Dicke model of 10 qubits with a direct dipole coupling

N = 10 qubits with Pauli matrices X, Y, Z couple to an untruncated mode through q = a + a† and y = ΣXᵢ/√N. In units of a's quantum,
H = a†a + 0.5ΣZᵢ + 0.6qy + 0.25y².
Enclose the ground energy E over all spin sectors, and ⟨q²⟩.

Bounds and percentage ranges are rounded outwards (lower ends down, upper ends up), and product states' energies are rounded up. Gaps and percentage errors come from the printed numbers.

With |A|² = A†A, a†a = |a − a†|²/4 + q²/4 − 1/2, so the commuting coordinates x = (q, y) have the potential xᵀKx/4, with K = [1, 1.2; 1.2, 1]. The qubits' splitting is Δ = 1. If their total spin were an oscillator (Holstein–Primakoff), the squared frequencies would be the eigenvalues of diag(1, 1)(K + diag(0, 1)), so z² − 3z + 0.56 = 0 and z ≈ 0.200, 2.80. The unrounded roots estimate E as (Σ√z − 2)/2 − 5 ≈ −4.93973. A product state with ⟨X⟩ = 0, and each mode in its best Gaussian state, gives E ≤ −4.7500. Ritz's method on 891 permutation-symmetric states about it gives E ≤ −4.9404, a gain of C ≈ 0.190.

From below, subtract |A|²/4 for one operator A on each mode and each qubit, as if the ground state were a Gaussian in x.
For a: A = (a − a†) + 0.82q + 0.58y. Its commutator leaves (0.82 − 1)/2 = −0.09.
For a qubit: A = −icY + 0.99(X − y/√10) + (0.56q + 1.27y)/√10. Its own X has the weight 0.99 + (1.27 − 0.99)/10 = 1.018, so c = 1/1.018 ≈ 0.98232 makes the commutator supply 0.5Z. In the sum over the group, Σ(X − y/√N)² = N − y² and its cross terms cancel, so the group costs 10(c² + 0.99²)/4 ≤ 4.8627.
Let W's rows be the linear forms in x that end each A. What is left of K is
K + diag(0, 0.99²) − WᵀW = [0.014, 0.0132; 0.0132, 0.0308].
That is positive semidefinite, with the nonzero pivots 0.014, 0.018, so E ≥ −0.09 − 4.8627 = −4.9527.

With more digits, and with parts of W left out:
restriction | lower bound | gap/C | time
no x in the mode's A (adiabatic) | −5.291 | 1.8 | 10 ms
W diagonal | −5.518 | 3.0 | 10 ms
no q in the qubits' A | −5.124 | 0.97 | 10 ms
no y in the mode's A | −5.037 | 0.51 | 10 ms
no restriction | −4.9425 | 0.011 | 10 ms
The oscillator estimate is too high by 0.35% to 1.5% of C.

Re-optimized squares give H + 0.05q² ≥ −4.8659 and H − 0.01q² ≥ −4.9608. Subtracting E ≤ −4.9404 and dividing shows 1.49 ≤ ⟨q²⟩ ≤ 2.04 in the ground state, where a's vacuum has 1.

With one thing changed, and C taken afresh in each row:
change | product state's ⟨X⟩ | its energy | oscillator estimate | E | gap/C
mode–qubit couplings × 0.25 | 0 | −4.75000 | −4.79958 | [−4.79782, −4.79762] | 0.0042
× 0.5 | 0 | −4.75000 | −4.82088 | [−4.81974, −4.81947] | 0.0039
× 0.75 | 0 | −4.75000 | −4.86183 | [−4.86196, −4.86144] | 0.0047
× 1.5 | 0.904 | −6.668 | unstable | [−6.875, −6.719] | 3.1
× 2 | 0.979 | −12.414 | unstable | [−12.526, −12.425] | 9.2
each N × 4 | 0 | −19.75000 | −19.93973 | [−19.94042, −19.93991] | 0.0027
each N × 20 | 0 | −99.750000 | −99.939733 | [−99.939870, −99.939769] | 5.3e-4